Three-index inequalities that P, Q and G leave violated

Example 1: the vinoxy radical with the three bonds at C1 each 16° out of plane, in the valence orbitals of 6-31G

The vinoxy radical (C₂H₃O, SMILES [CH2]C=O, with its heavy atoms numbered from the left), with the three bonds at C1 each 16° out of plane. Its nuclei are fixed at these points, in Å:
C1 0.236 −0.162 1.152
C2 −0.016 0.391 −0.121
O −0.122 −0.264 −1.153
H4 −0.096 −1.184 1.227
H5 −0.127 0.437 1.967
H6 −0.117 1.49 −0.152
We keep 17 electrons in 15 localized ROHF/6-31G valence orbitals of the doublet, freeze 6 core electrons and leave out everything beyond the span of the intrinsic atomic orbitals (built on a minimal ANO-RCC basis). Filled in Hartree–Fock: 1 = σ(C1–C2), 2 = σ(C1–H4), 3 = σ(C1–H5), 4 = σ(C2–O), 5 = π(C2–O), 6 = σ(C2–H6), 7 = sp(O), 8 = p(O). Half filled: 9 = sp(C1). Empty: 10 = σ*(C1–C2), 11 = σ*(C1–H4), 12 = σ*(C1–H5), 13 = σ*(C2–O), 14 = π*(C2–O), 15 = σ*(C2–H6).

H is the Hamiltonian in these orbitals, defined by its integrals rounded to doubles, and E₀ is its lowest doublet energy, in this finite basis and not the continuum. Energies are in millihartree, measured from the Hartree–Fock energy, rounded to −152.20319 hartree. Hartree–Fock means the solution that our iterations reach, which need not be the lowest. Bounds are proved, rounding errors included, and other numbers are only computed. The bounds are rounded outwards, and the windows between them come from the printed numbers. A solve can stop short of its optimum, usually by under 0.1 millihartree, so two solves of the same program can differ slightly.

A lower bound L comes from a semidefinite program that writes H − L as a sum of squares, plus terms that vanish at this electron number and spin. The P, Q and G conditions supply the squares O†O in which O is a sum of terms a_p a_q (P), of terms a†_p a†_q (Q), or of terms a†_p a_q and a constant (G). The T2′ condition supplies (C + u)†(C + u) + (C + v)(C + v)†, whose three-body parts cancel. Here C is a sum of cubic terms a†_p a_q a_r, and u and v are sums of single annihilators. The T1 condition supplies C†C + CC† with C a sum of terms a_p a_q a_r. We take the state with S_z = S, and call cubic terms doublet or quartet as they change S_z by ½ or 3/2. The quartet part of T2′ has no u or v, so it is plain T2. The dual program minimizes the energy over one- and two-electron density matrices that give the vanishing terms a zero mean and no allowed square a negative one. No real state need have these relaxed density matrices. A square's mean is a quadratic form in its coefficients, so each condition says that this form's matrix has no negative eigenvalue. To write it, we normal-order the terms with respect to Hartree–Fock, and count distinct products of spin-orbital operators as orthonormal.

An upper bound comes from a trial state, for which we try two or more choices of orbitals and starting point, suggested by a rough solve with the whole T2′ doublet, and keep the most promising. Apart from the bound, we compute the state's second-order perturbation correction, from a random sample of its terms if there are too many to sum.

A selected-CI trial state of about 1.5 million determinants in localized orbitals gives E₀ ≤ −176.4, and second-order perturbation theory would lower its energy by 0.01. P, Q and G give E₀ ≥ −233.1, so the window between the bounds is 56.7 wide.

We show by hand that no state has the relaxed density matrices of P, Q and G. Any C that is cubic in creators and annihilators has {C†, C} = C†C + CC† ≥ 0, and this anticommutator is at most a two-electron operator. To find short C that violate it, we take the terms that weigh most in the lowest eigenvectors of the T1 and T2 matrices, up to 900 for each spin and symmetry, and run a beam search over sums of up to four of them. Here are a few, picked for both violation and variety, with their coefficients rounded to integers. Spin orbitals are written as an orbital's number and a spin, n is a†a, and means are in thousandths. Everything is real, so ⟨{B†, A}⟩ = ⟨{A†, B}⟩.

Inequality 1 is of type T1, on 5 = π(C2–O), 9 = sp(C1) and 14 = π*(C2–O).
Let C = a14↓ a9↓ a5↓.
{C†, C} = 1 − n5↓ − n9↓ − n14↓ + n5↓ n9↓ + n5↓ n14↓ + n9↓ n14↓
operator | trial state | relaxed
n5↓ | 933.6 | 925.1
n9↓ | 39.5 | 90.7
n14↓ | 37.4 | 48.5
n5↓ n9↓ | 8.5 | 43.7
n5↓ n14↓ | 3.4 | 7.3
n9↓ n14↓ | 0.5 | 6.8
At the relaxed density matrices:
⟨{C†, C}⟩ = 1000 − 925.1 − 90.7 − 48.5 + 43.7 + 7.3 + 6.8 = −6.5
That is negative, where the trial state gives 1.9. Imposing T1 on this triple of orbitals, with every choice of spins, raises the lower bound by 0.11.

Inequality 2 is of type T1, on 6 = σ(C2–H6), 8 = p(O) and 15 = σ*(C2–H6).
Let C = a15↓ a8↓ a6↑.
{C†, C} = 1 − n6↑ − n8↓ − n15↓ + n6↑ n8↓ + n6↑ n15↓ + n8↓ n15↓
operator | trial state | relaxed
n6↑ | 988.1 | 983.3
n8↓ | 992.1 | 950.1
n15↓ | 12.9 | 16.8
n6↑ n8↓ | 980.5 | 938.2
n6↑ n15↓ | 3.7 | 1.8
n8↓ n15↓ | 10.9 | 8.5
At the relaxed density matrices:
⟨{C†, C}⟩ = 1000 − 983.3 − 950.1 − 16.8 + 938.2 + 1.8 + 8.5 = −1.7
That is negative, where the trial state gives 2.0. Imposing T1 on this triple of orbitals, with every choice of spins, raises the lower bound by 0.13.

Inequality 3 is of type T1, on 6 = σ(C2–H6), 8 = p(O) and 15 = σ*(C2–H6).
Let C = a15↓ a8↓ a6↓.
{C†, C} = 1 − n6↓ − n8↓ − n15↓ + n6↓ n8↓ + n6↓ n15↓ + n8↓ n15↓
operator | trial state | relaxed
n6↓ | 988.0 | 979.3
n8↓ | 992.1 | 950.1
n15↓ | 12.9 | 16.8
n6↓ n8↓ | 980.1 | 932.9
n6↓ n15↓ | 3.1 | 1.2
n8↓ n15↓ | 10.9 | 8.5
At the relaxed density matrices:
⟨{C†, C}⟩ = 1000 − 979.3 − 950.1 − 16.8 + 932.9 + 1.2 + 8.5 = −3.6
That is negative, where the trial state gives 1.1. Imposing T1 on this triple of orbitals, with every choice of spins, raises the lower bound by 0.13.

Inequality 4 is of type T2, on 8 = p(O), 10 = σ*(C1–C2) and 15 = σ*(C2–H6).
Let A = a†15↑ a15↓ a8↓ and B = a†15↑ a10↓ a8↓.
{A†, A} = n15↑ − n8↓ n15↑ − n15↑ n15↓ + n8↓ n15↓
{B†, B} = n15↑ − n8↓ n15↑ − n10↓ n15↑ + n8↓ n10↓
{A†, B} = −n15↑ a†15↓ a10↓ + n8↓ a†15↓ a10↓
operator | trial state | relaxed
n15↑ | 12.8 | 17.1
n8↓ n15↑ | 12.3 | 12.0
n15↑ n15↓ | 9.1 | 14.6
n8↓ n15↓ | 10.9 | 8.5
n15↑ a†15↓ a10↓ | −0.3 | −0.9
n8↓ a†15↓ a10↓ | −0.9 | −3.6
n10↓ n15↑ | 0.6 | 6.1
n8↓ n10↓ | 9.6 | 9.7
At the relaxed density matrices:
⟨{A†, A}⟩ = 17.1 − 12.0 − 14.6 + 8.5 = −1.0
⟨{B†, B}⟩ = 17.1 − 12.0 − 6.1 + 9.7 = 8.7
⟨{A†, B}⟩ = 0.9 − 3.6 = −2.7
Take C = 3A + B. Then ⟨{C†, C}⟩ = −9·1.0 + 8.7 − 6·2.7 = −16.5.
That is negative, where the trial state gives 26.6. Imposing T2′ on these triples of orbitals, with every choice of spins and any u and v, raises the lower bound by 0.03.

Inequality 5 is of type T2, on 1 = σ(C1–C2), 5 = π(C2–O), 9 = sp(C1), 10 = σ*(C1–C2) and 14 = π*(C2–O).
Let A = a†5↑ a10↑ a1↑, B = a†9↑ a10↑ a1↑ and D = a†14↓ a10↓ a10↑.
{A†, A} = n5↑ − n1↑ n5↑ + n1↑ n10↑ − n5↑ n10↑
{B†, B} = n9↑ − n1↑ n9↑ + n1↑ n10↑ − n9↑ n10↑
{D†, D} = n14↓ + n10↑ n10↓ − n10↑ n14↓ − n10↓ n14↓
{A†, B} = a†9↑ a5↑ − n1↑ a†9↑ a5↑ − n10↑ a†9↑ a5↑
{A†, D} = −a†1↑ a†14↓ a10↓ a5↑
{B†, D} = −a†1↑ a†14↓ a10↓ a9↑
operator | trial state | relaxed
n5↑ | 969.13 | 965.33
n1↑ n5↑ | 959.64 | 953.91
n1↑ n10↑ | 4.31 | 2.18
n5↑ n10↑ | 11.17 | 13.89
a†9↑ a5↑ | 12.20 | 13.28
n1↑ a†9↑ a5↑ | 12.28 | 12.54
n10↑ a†9↑ a5↑ | −0.09 | −1.28
a†1↑ a†14↓ a10↓ a5↑ | 3.29 | 5.55
n9↑ | 975.53 | 956.66
n1↑ n9↑ | 966.68 | 947.92
n9↑ n10↑ | 9.73 | 8.80
a†1↑ a†14↓ a10↓ a9↑ | 0.12 | 0.97
n14↓ | 37.42 | 48.47
n10↑ n10↓ | 4.95 | 10.69
n10↑ n14↓ | 1.73 | 9.26
n10↓ n14↓ | 0.69 | 7.38
At the relaxed density matrices:
⟨{A†, A}⟩ = 965.33 − 953.91 + 2.18 − 13.89 = −0.29
⟨{B†, B}⟩ = 956.66 − 947.92 + 2.18 − 8.80 = 2.12
⟨{D†, D}⟩ = 48.47 + 10.69 − 9.26 − 7.38 = 42.52
⟨{A†, B}⟩ = 13.28 − 12.54 + 1.28 = 2.02
⟨{A†, D}⟩ = −5.55
⟨{B†, D}⟩ = −0.97
Take C = 5A − 2B + D. Then ⟨{C†, C}⟩ = −25·0.29 + 4·2.12 + 42.52 − 20·2.02 − 10·5.55 + 4·0.97 = −48.27.
That is negative, where the trial state gives 86.80. Imposing T2′ on these triples of orbitals, with every choice of spins and any u and v, raises the lower bound by 0.03.

Inequality 6 is of type T1, on 2 = σ(C1–H4), 3 = σ(C1–H5), 9 = sp(C1), 10 = σ*(C1–C2), 11 = σ*(C1–H4), 12 = σ*(C1–H5) and 14 = π*(C2–O).
Let A = a14↑ a10↑ a9↑, B = a14↑ a11↑ a3↑ and D = a14↑ a12↑ a2↑.
{A†, A} = 1 − n9↑ − n10↑ − n14↑ + n9↑ n10↑ + n9↑ n14↑ + n10↑ n14↑
{B†, B} = 1 − n3↑ − n11↑ − n14↑ + n3↑ n11↑ + n3↑ n14↑ + n11↑ n14↑
{D†, D} = 1 − n2↑ − n12↑ − n14↑ + n2↑ n12↑ + n2↑ n14↑ + n12↑ n14↑
{A†, B} = a†9↑ a†10↑ a11↑ a3↑
{A†, D} = a†9↑ a†10↑ a12↑ a2↑
{B†, D} = a†3↑ a†11↑ a12↑ a2↑
operator | trial state | relaxed
n9↑ | 975.5 | 956.7
n10↑ | 12.1 | 16.9
n14↑ | 53.9 | 86.0
n9↑ n10↑ | 9.7 | 8.8
n9↑ n14↑ | 33.0 | 43.9
n10↑ n14↑ | 2.0 | 4.6
a†9↑ a†10↑ a11↑ a3↑ | 0.3 | 2.8
a†9↑ a†10↑ a12↑ a2↑ | 0.3 | 2.4
n3↑ | 989.3 | 984.8
n11↑ | 11.7 | 16.2
n3↑ n11↑ | 11.1 | 10.6
n3↑ n14↑ | 52.9 | 78.6
n11↑ n14↑ | 0.7 | 6.5
a†3↑ a†11↑ a12↑ a2↑ | −3.9 | −4.8
n2↑ | 989.2 | 984.7
n12↑ | 11.8 | 16.3
n2↑ n12↑ | 11.2 | 10.7
n2↑ n14↑ | 52.9 | 79.3
n12↑ n14↑ | 0.7 | 7.4
At the relaxed density matrices:
⟨{A†, A}⟩ = 1000 − 956.7 − 16.9 − 86.0 + 8.8 + 43.9 + 4.6 = −2.3
⟨{B†, B}⟩ = 1000 − 984.8 − 16.2 − 86.0 + 10.6 + 78.6 + 6.5 = 8.7
⟨{D†, D}⟩ = 1000 − 984.7 − 16.3 − 86.0 + 10.7 + 79.3 + 7.4 = 10.4
⟨{A†, B}⟩ = 2.8
⟨{A†, D}⟩ = 2.4
⟨{B†, D}⟩ = −4.8
Take C = 2A − B − D. Then ⟨{C†, C}⟩ = −4·2.3 + 8.7 + 10.4 − 4·2.8 − 4·2.4 − 2·4.8 = −20.5.
That is negative, where the trial state gives 22.3. Imposing T1 on these triples of orbitals, with every choice of spins, raises the lower bound by 0.08.

Inequality 7 is of type T2, on 1 = σ(C1–C2), 5 = π(C2–O), 6 = σ(C2–H6), 8 = p(O), 9 = sp(C1), 14 = π*(C2–O) and 15 = σ*(C2–H6).
Let A = a†9↓ a15↑ a6↑, B = a†14↓ a15↑ a6↑, D = a†5↓ a8↑ a6↑ and F = a†1↓ a15↑ a14↑.
{A†, A} = n9↓ + n6↑ n15↑ − n6↑ n9↓ − n9↓ n15↑
{B†, B} = n14↓ + n6↑ n15↑ − n6↑ n14↓ − n14↓ n15↑
{D†, D} = n5↓ + n6↑ n8↑ − n5↓ n6↑ − n5↓ n8↑
{F†, F} = n1↓ + n14↑ n15↑ − n1↓ n14↑ − n1↓ n15↑
{A†, B} = a†14↓ a9↓ − n6↑ a†14↓ a9↓ − n15↑ a†14↓ a9↓
{A†, D} = −a†15↑ a†5↓ a9↓ a8↑
{A†, F} = −a†6↑ a†1↓ a9↓ a14↑
{B†, D} = −a†15↑ a†5↓ a14↓ a8↑
{B†, F} = −a†6↑ a†1↓ a14↓ a14↑
{D†, F} = 0
operator | trial state | relaxed
n9↓ | 39.47 | 90.74
n6↑ n15↑ | 2.95 | 1.38
n6↑ n9↓ | 38.78 | 84.94
n9↓ n15↑ | 0.73 | 7.58
a†14↓ a9↓ | 24.10 | 37.61
n6↑ a†14↓ a9↓ | 23.70 | 36.72
n15↑ a†14↓ a9↓ | 0.61 | 1.26
a†15↑ a†5↓ a9↓ a8↑ | 3.61 | 6.09
a†6↑ a†1↓ a9↓ a14↑ | −5.94 | −19.25
n14↓ | 37.42 | 48.47
n6↑ n14↓ | 36.16 | 39.06
n14↓ n15↑ | 1.64 | 9.95
a†15↑ a†5↓ a14↓ a8↑ | 4.73 | 8.03
a†6↑ a†1↓ a14↓ a14↑ | −7.33 | −25.10
n5↓ | 933.65 | 925.10
n6↑ n8↑ | 984.06 | 976.00
n5↓ n6↑ | 923.56 | 915.29
n5↓ n8↑ | 930.85 | 917.48
n1↓ | 988.39 | 979.53
n14↑ n15↑ | 1.06 | 8.55
n1↓ n14↑ | 51.10 | 76.84
n1↓ n15↑ | 12.09 | 9.65
At the relaxed density matrices:
⟨{A†, A}⟩ = 90.74 + 1.38 − 84.94 − 7.58 = −0.40
⟨{B†, B}⟩ = 48.47 + 1.38 − 39.06 − 9.95 = 0.84
⟨{D†, D}⟩ = 925.10 + 976.00 − 915.29 − 917.48 = 68.33
⟨{F†, F}⟩ = 979.53 + 8.55 − 76.84 − 9.65 = 901.59
⟨{A†, B}⟩ = 37.61 − 36.72 − 1.26 = −0.37
⟨{A†, D}⟩ = −6.09
⟨{A†, F}⟩ = 19.25
⟨{B†, D}⟩ = −8.03
⟨{B†, F}⟩ = 25.10
Take C = 15A + 13B + 3D − F. Then ⟨{C†, C}⟩ = −225·0.40 + 169·0.84 + 9·68.33 + 901.59 − 390·0.37 − 90·6.09 − 30·19.25 − 78·8.03 − 26·25.10 = −980.32.
That is negative, where the trial state gives 1440.52. Imposing T2′ on these triples of orbitals, with every choice of spins and any u and v, raises the lower bound by 0.06.

Now we try longer operators. For each condition below we find the lowest eigenvector of its whole matrix at the relaxed density matrices of P, Q and G. We rank its cubic terms by their squared coefficient times their diagonal element's height above that eigenvalue. We take the highest, with every choice of spins on the same orbitals, and impose the condition on those alone, with any u and v for T2′. The eigenvalues are those of that smaller matrix, in thousandths. A negative eigenvalue is a violation, and any above −0.05 is shown as 0.

T2 quartet:
cubic terms | lowest eigenvalue | fifth | E₀ ≥ | gain
20 | −4.1 | 0 | −233.0 | 0.1
60 | −7.5 | −0.7 | −232.8 | 0.3
200 | −10.4 | −2.5 | −232.4 | 0.7
600 | −12.4 | −4.6 | −231.1 | 2.0
3150 (all) | −13.2 | −11.0 | −210.4 | 22.7

T2′ doublet:
cubic terms | lowest eigenvalue | fifth | E₀ ≥ | gain
44 | 0 | 0 | −233.1 | 0.0
140 | −8.4 | 0 | −232.0 | 1.1
456 | −18.1 | −5.6 | −228.9 | 4.2
1190 | −26.0 | −16.6 | −215.5 | 17.6
3748 | −31.3 | −23.9 | −195.7 | 37.4
9900 (all) | −33.2 | −30.6 | −178.0 | 55.1

Example 2: Ni(OH)₂⁻ with its Ni–O4 bond stretched to 2.10 Å (doublet), in the valence orbitals of 6-31G

The definitions and methods carry over from above, with every symbol now referring to this example.

Ni(OH)₂⁻, bent to 120°, with its Ni–O4 bond stretched from 1.80 to 2.10 Å. Its nuclei are fixed at these points, in Å:
Ni 0.018 −0.389 −0.084
O2 −0.112 0.633 −1.561
H3 0.628 1.049 −2.009
O4 −0.108 0.493 1.817
H5 0.638 0.828 2.319
We keep 25 electrons in 16 localized ROHF/6-31G valence orbitals of the doublet, freeze 22 core electrons and leave out everything beyond the span of the intrinsic atomic orbitals (built on a minimal ANO-RCC basis, with no 4p shell on Ni). Filled in Hartree–Fock: 1 = d(Ni), 2 = d′(Ni), 3 = d′′(Ni), 4 = d′′′(Ni), 5 = sp(O2), 6 = p(O2), 7 = p′(O2), 8 = σ(O2–H3), 9 = sp(O4), 10 = p(O4), 11 = p′(O4), 12 = σ(O4–H5). Half filled: 13 = s(Ni). Empty: 14 = d′′′′(Ni), 15 = σ*(O2–H3), 16 = σ*(O4–H5).

Energies are in millihartree, measured from the Hartree–Fock energy, rounded to −1657.36823 hartree. Where a solve falls just short of another with the same or fewer conditions, we may give the higher bound for both.

A selected-CI trial state of about 33,000 determinants in localized orbitals gives E₀ ≤ −109.61, and second-order perturbation theory would lower its energy by 0.02. P, Q and G give E₀ ≥ −116.02, so the window between the bounds is 6.41 wide.

Inequality 1 is of type T2, on 12 = σ(O4–H5), 13 = s(Ni) and 16 = σ*(O4–H5).
Let C = a†13↓ a16↓ a12↓.
{C†, C} = n13↓ − n12↓ n13↓ + n12↓ n16↓ − n13↓ n16↓
operator | trial state | relaxed
n13↓ | 647.4 | 623.1
n12↓ n13↓ | 640.3 | 617.8
n12↓ n16↓ | 1.7 | 2.2
n13↓ n16↓ | 8.1 | 9.1
At the relaxed density matrices:
⟨{C†, C}⟩ = 623.1 − 617.8 + 2.2 − 9.1 = −1.6
That is negative, where the trial state gives 0.7. Imposing T2′ on this triple of orbitals, with every choice of spins and any u and v, raises the lower bound by 0.02.

Inequality 2 is of type T2, on 4 = d′′′(Ni), 12 = σ(O4–H5) and 16 = σ*(O4–H5).
Let C = a†4↑ a16↓ a12↓.
{C†, C} = n4↑ − n4↑ n12↓ − n4↑ n16↓ + n12↓ n16↓
operator | trial state | relaxed
n4↑ | 889.99 | 901.97
n4↑ n12↓ | 880.39 | 892.40
n4↑ n16↓ | 11.08 | 12.65
n12↓ n16↓ | 1.71 | 2.17
At the relaxed density matrices:
⟨{C†, C}⟩ = 901.97 − 892.40 − 12.65 + 2.17 = −0.91
That is negative, where the trial state gives 0.23. Imposing T2′ on this triple of orbitals, with every choice of spins and any u and v, raises the lower bound by less than 0.01.

Inequality 3 is of type T1, on 12 = σ(O4–H5), 14 = d′′′′(Ni) and 16 = σ*(O4–H5).
Let C = a16↓ a14↓ a12↓.
{C†, C} = 1 − n12↓ − n14↓ − n16↓ + n12↓ n14↓ + n12↓ n16↓ + n14↓ n16↓
operator | trial state | relaxed
n12↓ | 989.22 | 988.36
n14↓ | 165.76 | 183.62
n16↓ | 12.43 | 13.45
n12↓ n14↓ | 163.93 | 177.47
n12↓ n16↓ | 1.71 | 2.17
n14↓ n16↓ | 2.09 | 5.43
At the relaxed density matrices:
⟨{C†, C}⟩ = 1000 − 988.36 − 183.62 − 13.45 + 177.47 + 2.17 + 5.43 = −0.36
That is negative, where the trial state gives 0.32. Imposing T1 on this triple of orbitals, with every choice of spins, raises the lower bound by less than 0.01.

Inequality 4 is of type T1, on 12 = σ(O4–H5), 13 = s(Ni), 14 = d′′′′(Ni) and 16 = σ*(O4–H5).
Let A = a16↓ a12↓ a13↑ and B = a16↓ a12↓ a14↑.
{A†, A} = 1 − n13↑ − n12↓ − n16↓ + n12↓ n13↑ + n13↑ n16↓ + n12↓ n16↓
{B†, B} = 1 − n14↑ − n12↓ − n16↓ + n12↓ n14↑ + n14↑ n16↓ + n12↓ n16↓
{A†, B} = −a†13↑ a14↑ + n12↓ a†13↑ a14↑ + n16↓ a†13↑ a14↑
operator | trial state | relaxed
n13↑ | 416.8 | 431.8
n12↓ | 989.2 | 988.4
n16↓ | 12.4 | 13.5
n12↓ n13↑ | 412.1 | 424.4
n13↑ n16↓ | 5.4 | 7.3
n12↓ n16↓ | 1.7 | 2.2
a†13↑ a14↑ | 237.1 | 242.2
n12↓ a†13↑ a14↑ | 234.6 | 242.5
n16↓ a†13↑ a14↑ | 2.8 | 3.6
n14↑ | 728.6 | 720.9
n12↓ n14↑ | 720.7 | 712.6
n14↑ n16↓ | 9.1 | 10.0
At the relaxed density matrices:
⟨{A†, A}⟩ = 1000 − 431.8 − 988.4 − 13.5 + 424.4 + 7.3 + 2.2 = 0.2
⟨{B†, B}⟩ = 1000 − 720.9 − 988.4 − 13.5 + 712.6 + 10.0 + 2.2 = 2.0
⟨{A†, B}⟩ = −242.2 + 242.5 + 3.6 = 3.9
Take C = A − B. Then ⟨{C†, C}⟩ = 0.2 + 2.0 − 2·3.9 = −5.6.
That is negative, where the trial state gives 1.5. Imposing T1 on these triples of orbitals, with every choice of spins, raises the lower bound by 0.04.

Inequality 5 is of type T2, on 4 = d′′′(Ni), 8 = σ(O2–H3), 13 = s(Ni) and 15 = σ*(O2–H3).
Let A = a†13↓ a15↓ a8↓ and B = a†4↓ a15↓ a8↓.
{A†, A} = n13↓ − n8↓ n13↓ + n8↓ n15↓ − n13↓ n15↓
{B†, B} = n4↓ − n4↓ n8↓ − n4↓ n15↓ + n8↓ n15↓
{A†, B} = a†4↓ a13↓ − n8↓ a†4↓ a13↓ − n15↓ a†4↓ a13↓
operator | trial state | relaxed
n13↓ | 647.4 | 623.1
n8↓ n13↓ | 640.2 | 617.3
n8↓ n15↓ | 1.9 | 2.8
n13↓ n15↓ | 8.1 | 9.5
a†4↓ a13↓ | 166.0 | 177.3
n8↓ a†4↓ a13↓ | 164.2 | 179.0
n15↓ a†4↓ a13↓ | 2.1 | 1.9
n4↓ | 364.9 | 448.8
n4↓ n8↓ | 360.9 | 440.6
n4↓ n15↓ | 4.6 | 10.0
At the relaxed density matrices:
⟨{A†, A}⟩ = 623.1 − 617.3 + 2.8 − 9.5 = −0.9
⟨{B†, B}⟩ = 448.8 − 440.6 − 10.0 + 2.8 = 1.0
⟨{A†, B}⟩ = 177.3 − 179.0 − 1.9 = −3.6
Take C = A + B. Then ⟨{C†, C}⟩ = −0.9 + 1.0 − 2·3.6 = −7.1.
That is negative, where the trial state gives 1.7. Imposing T2′ on these triples of orbitals, with every choice of spins and any u and v, raises the lower bound by 0.08.

Inequality 6 is of type T2, on 4 = d′′′(Ni), 12 = σ(O4–H5), 13 = s(Ni), 14 = d′′′′(Ni) and 16 = σ*(O4–H5).
Let A = a†14↑ a16↓ a12↓, B = a†13↑ a16↓ a12↓ and D = a†4↑ a16↓ a12↓.
{A†, A} = n14↑ − n12↓ n14↑ − n14↑ n16↓ + n12↓ n16↓
{B†, B} = n13↑ − n12↓ n13↑ − n13↑ n16↓ + n12↓ n16↓
{D†, D} = n4↑ − n4↑ n12↓ − n4↑ n16↓ + n12↓ n16↓
{A†, B} = a†13↑ a14↑ − n12↓ a†13↑ a14↑ − n16↓ a†13↑ a14↑
{A†, D} = a†4↑ a14↑ − n12↓ a†4↑ a14↑ − n16↓ a†4↑ a14↑
{B†, D} = a†4↑ a13↑ − n12↓ a†4↑ a13↑ − n16↓ a†4↑ a13↑
operator | trial state | relaxed
n14↑ | 728.6 | 720.9
n12↓ n14↑ | 720.7 | 712.6
n14↑ n16↓ | 9.1 | 10.0
n12↓ n16↓ | 1.7 | 2.2
a†13↑ a14↑ | 237.1 | 242.2
n12↓ a†13↑ a14↑ | 234.6 | 242.5
n16↓ a†13↑ a14↑ | 2.8 | 3.6
a†4↑ a14↑ | −82.0 | −91.2
n12↓ a†4↑ a14↑ | −81.1 | −89.8
n16↓ a†4↑ a14↑ | −1.0 | −0.9
n13↑ | 416.8 | 431.8
n12↓ n13↑ | 412.1 | 424.4
n13↑ n16↓ | 5.4 | 7.3
a†4↑ a13↑ | 45.6 | 50.7
n12↓ a†4↑ a13↑ | 45.1 | 51.5
n16↓ a†4↑ a13↑ | 0.5 | 1.3
n4↑ | 890.0 | 902.0
n4↑ n12↓ | 880.4 | 892.4
n4↑ n16↓ | 11.1 | 12.6
At the relaxed density matrices:
⟨{A†, A}⟩ = 720.9 − 712.6 − 10.0 + 2.2 = 0.5
⟨{B†, B}⟩ = 431.8 − 424.4 − 7.3 + 2.2 = 2.3
⟨{D†, D}⟩ = 902.0 − 892.4 − 12.6 + 2.2 = −0.8
⟨{A†, B}⟩ = 242.2 − 242.5 − 3.6 = −3.9
⟨{A†, D}⟩ = −91.2 + 89.8 + 0.9 = −0.5
⟨{B†, D}⟩ = 50.7 − 51.5 − 1.3 = −2.1
Take C = A + B + D. Then ⟨{C†, C}⟩ = 0.5 + 2.3 − 0.8 − 2·3.9 − 2·0.5 − 2·2.1 = −11.0.
That is negative, where the trial state gives 1.3. Imposing T2′ on these triples of orbitals, with every choice of spins and any u and v, raises the lower bound by 0.10.

Inequality 7 is of type T1, on 2 = d′(Ni), 4 = d′′′(Ni), 8 = σ(O2–H3), 13 = s(Ni), 14 = d′′′′(Ni) and 15 = σ*(O2–H3).
Let A = a15↓ a14↓ a8↓, B = a15↓ a13↓ a8↓, D = a15↓ a8↓ a4↓ and F = a13↓ a8↓ a2↓.
{A†, A} = 1 − n8↓ − n14↓ − n15↓ + n8↓ n14↓ + n8↓ n15↓ + n14↓ n15↓
{B†, B} = 1 − n8↓ − n13↓ − n15↓ + n8↓ n13↓ + n8↓ n15↓ + n13↓ n15↓
{D†, D} = 1 − n4↓ − n8↓ − n15↓ + n4↓ n8↓ + n4↓ n15↓ + n8↓ n15↓
{F†, F} = 1 − n2↓ − n8↓ − n13↓ + n2↓ n8↓ + n2↓ n13↓ + n8↓ n13↓
{A†, B} = −a†14↓ a13↓ + n8↓ a†14↓ a13↓ + n15↓ a†14↓ a13↓
{A†, D} = a†14↓ a4↓ − n8↓ a†14↓ a4↓ − n15↓ a†14↓ a4↓
{A†, F} = −a†14↓ a†15↓ a13↓ a2↓
{B†, D} = a†13↓ a4↓ − n8↓ a†13↓ a4↓ − n15↓ a†13↓ a4↓
{B†, F} = −a†15↓ a2↓ + n8↓ a†15↓ a2↓ + n13↓ a†15↓ a2↓
{D†, F} = a†4↓ a†15↓ a13↓ a2↓
operator | trial state | relaxed
n8↓ | 989.08 | 987.88
n14↓ | 165.76 | 183.62
n15↓ | 12.67 | 14.60
n8↓ n14↓ | 163.71 | 177.76
n8↓ n15↓ | 1.90 | 2.85
n14↓ n15↓ | 2.26 | 5.89
a†14↓ a13↓ | 71.64 | 79.57
n8↓ a†14↓ a13↓ | 70.96 | 80.08
n15↓ a†14↓ a13↓ | 0.79 | 2.56
a†14↓ a4↓ | 54.39 | 51.09
n8↓ a†14↓ a4↓ | 53.82 | 51.79
n15↓ a†14↓ a4↓ | 0.67 | −0.36
a†14↓ a†15↓ a13↓ a2↓ | 2.77 | 20.46
n13↓ | 647.40 | 623.10
n8↓ n13↓ | 640.21 | 617.30
n13↓ n15↓ | 8.14 | 9.53
a†13↓ a4↓ | 166.04 | 177.30
n8↓ a†13↓ a4↓ | 164.24 | 179.00
n15↓ a†13↓ a4↓ | 2.06 | 1.85
a†15↓ a2↓ | −2.38 | −12.18
n8↓ a†15↓ a2↓ | −2.39 | −12.52
n13↓ a†15↓ a2↓ | −1.40 | −1.07
n4↓ | 364.85 | 448.81
n4↓ n8↓ | 360.85 | 440.62
n4↓ n15↓ | 4.59 | 9.97
a†4↓ a†15↓ a13↓ a2↓ | 2.79 | 21.88
n2↓ | 986.73 | 975.88
n2↓ n8↓ | 975.96 | 966.77
n2↓ n13↓ | 636.90 | 605.51
At the relaxed density matrices:
⟨{A†, A}⟩ = 1000 − 987.88 − 183.62 − 14.60 + 177.76 + 2.85 + 5.89 = 0.40
⟨{B†, B}⟩ = 1000 − 987.88 − 623.10 − 14.60 + 617.30 + 2.85 + 9.53 = 4.10
⟨{D†, D}⟩ = 1000 − 448.81 − 987.88 − 14.60 + 440.62 + 9.97 + 2.85 = 2.15
⟨{F†, F}⟩ = 1000 − 975.88 − 987.88 − 623.10 + 966.77 + 605.51 + 617.30 = 602.72
⟨{A†, B}⟩ = −79.57 + 80.08 + 2.56 = 3.07
⟨{A†, D}⟩ = 51.09 − 51.79 + 0.36 = −0.34
⟨{A†, F}⟩ = −20.46
⟨{B†, D}⟩ = 177.30 − 179.00 − 1.85 = −3.55
⟨{B†, F}⟩ = 12.18 − 12.52 − 1.07 = −1.41
⟨{D†, F}⟩ = 21.88
Take C = 15A − 12B − 11D + F. Then ⟨{C†, C}⟩ = 225·0.40 + 144·4.10 + 121·2.15 + 602.72 − 360·3.07 + 330·0.34 − 30·20.46 − 264·3.55 + 24·1.41 − 22·21.88 = −1448.25.
That is negative, where the trial state gives 772.92. Imposing T1 on these triples of orbitals, with every choice of spins, raises the lower bound by 0.05.

Now we try longer operators.

T1 doublet:
cubic terms | lowest eigenvalue | fifth | E₀ ≥ | gain
28 | 0 | 0 | −116.02 | 0.00
108 | −1.5 | 0 | −116.02 | 0.00
348 | −6.0 | 0 | −115.99 | 0.03
960 | −8.4 | −2.6 | −115.83 | 0.19
3840 (all) | −9.2 | −4.4 | −114.82 | 1.20

T1 quartet:
cubic terms | lowest eigenvalue | fifth | E₀ ≥ | gain
20 | −4.1 | 0 | −115.97 | 0.05
60 | −4.8 | 0 | −115.86 | 0.16
200 | −5.3 | −0.4 | −115.81 | 0.21
1120 (all) | −5.5 | −1.4 | −115.71 | 0.31

T2 quartet:
cubic terms | lowest eigenvalue | fifth | E₀ ≥ | gain
20 | 0 | 0 | −116.02 | 0.00
60 | −5.3 | 0 | −116.01 | 0.01
200 | −9.8 | 0 | −115.96 | 0.06
600 | −11.6 | −2.7 | −115.77 | 0.25
3840 (all) | −12.2 | −6.5 | −113.67 | 2.35

T2′ doublet:
cubic terms | lowest eigenvalue | fifth | E₀ ≥ | gain
40 | 0 | 0 | −116.02 | 0.00
116 | −7.0 | 0 | −116.02 | 0.00
378 | −14.1 | −4.2 | −115.46 | 0.56
1140 | −17.9 | −9.8 | −114.36 | 1.66
3480 | −20.0 | −13.8 | −112.20 | 3.82
8846 | −20.6 | −15.2 | −110.26 | 5.76
12032 (all) | −20.6 | −15.3 | −110.03 | 5.99